A renormalized lower bound for the spin-1 XXZ chain with single-ion anisotropy and a field along x

Each site n ∈ ℤ has a spin Sₙ of length 1 (ħ = 1), and

H = Σₙ [SˣₙSˣₙ₊₁ + SʸₙSʸₙ₊₁ + 0.5 SᶻₙSᶻₙ₊₁ − (Sᶻₙ)² − Sˣₙ].

Bound the ground-state energy per site, e, by consistent marginals that a matrix-product tensor compresses.

Bounds are rounded outwards (lower ones down, upper ones up). Gaps come from the printed numbers.

Turning every second spin by π about x makes the summand SˣₙSˣₙ₊₁ − SʸₙSʸₙ₊₁ − 0.5 SᶻₙSᶻₙ₊₁ − (Sᶻₙ)² − Sˣₙ, and all below is in that frame. Take the matrix-product state with A(+) = [[8, −1], [1, 0]], A(0) = [[1, 4], [−4, 1]] and A(−) = [[0, 1], [−1, −3]]. On the entries 11, 12, 22 of a symmetric M, its transfer map M → ΣAMAᵀ is [[65, −8, 18], [4, −17, 1], [18, −2, 10]], with leading eigenvalue 69.98. Contracting with the left and right fixed points [[0.770, −0.038], [−0.038, 0.230]] and [[0.770, 0.038], [0.038, 0.230]] (shown rounded) gives ⟨SˣₙSˣₙ₊₁⟩ = −0.2006, ⟨SʸₙSʸₙ₊₁⟩ = 0.2710, ⟨SᶻₙSᶻₙ₊₁⟩ = 0.7244, ⟨(Sᶻₙ)²⟩ = 0.8515 and ⟨Sˣₙ⟩ = 0.2095, so e ≤ −1.894. Bond dimension χ = 48 gives e ≤ −1.927. The best product state found has −1.687, which puts the correlation energy at about 0.240. Gaps to −1.927, in brackets below, are fractions of that.

Minimizing the energy over density matrices of a window whose left and right marginals agree gives e ≥ −2.353 on 2 sites (178%), −2.024 on 3 (40%), −1.981 on 4 (23%) and −1.965 on 5 (16%), the last in 13 s.

Beyond four sites, keep only ω = (1⊗W⊗1)ρ(1⊗W⊗1)ᵀ, of side 9χ², where W sends the inner spins to the product of their matrices: ++ → [[63, −8], [8, −1]], +0 → [[12, 31], [1, 4]], +− → [[1, 11], [0, 1]], 0+ → [[12, −1], [−31, 4]], 00 → [[−15, 8], [−8, −15]], 0− → [[−4, −11], [−1, −7]], −+ → [[1, 0], [−11, 1]], −0 → [[−4, 1], [11, −7]], −− → [[−1, −3], [3, 8]], and so on. If R and L multiply in one more spin's matrix on the right and on the left, the next length's ω′ ⪰ 0 has tr_right ω′ = (1⊗R)ω(1⊗R)ᵀ and tr_left ω′ = (L⊗1)ω(L⊗1)ᵀ. The state is also averaged over the rotation by π about x, which the four-site ρ must respect. The true state meets all these conditions whatever the tensor, so each entry below is a lower bound on e. A column ends when it stalls, closes the gap or grows costly.

sites | side of ρ | the tensor above | a χ = 3 tensor with energy −1.919
6 | 729 | −1.956 (12%), 0.5 s | −1.952 (10%), 3 s
8 | 6561 | −1.952 (10%), 0.6 s | −1.942 (6.3%), 5 s
12 | 3¹² | −1.950 (9.6%), 0.9 s | −1.939 (5.0%), 12 s
16 | 3¹⁶ | −1.950 (9.6%), 1 s | −1.938 (4.6%), 19 s
24 | 3²⁴ | not run | −1.938 (4.6%), 34 s

Compression leaves a gap of 0.011 at best in this table, 3.5 times smaller than the 0.038 of five full sites. A random χ = 2 tensor gives −1.962 (15%) on 12 sites. Altogether −1.938 ≤ e ≤ −1.927. The lower bound comes from the table's entry for 24 sites and χ = 3, and the upper from the state with χ = 48, by separate certificates that are not printed.

uncertified mean, in the turned frame | optimum on 24 sites, χ = 3 | a trial state of large χ
SˣₙSˣₙ₊₁ | −0.2659 | −0.2540
SʸₙSʸₙ₊₁ | 0.4454 | 0.4069
SᶻₙSᶻₙ₊₁ | 0.5601 | 0.5922
(Sᶻₙ)² | 0.7703 | 0.7871
Sˣₙ | 0.1762 | 0.1829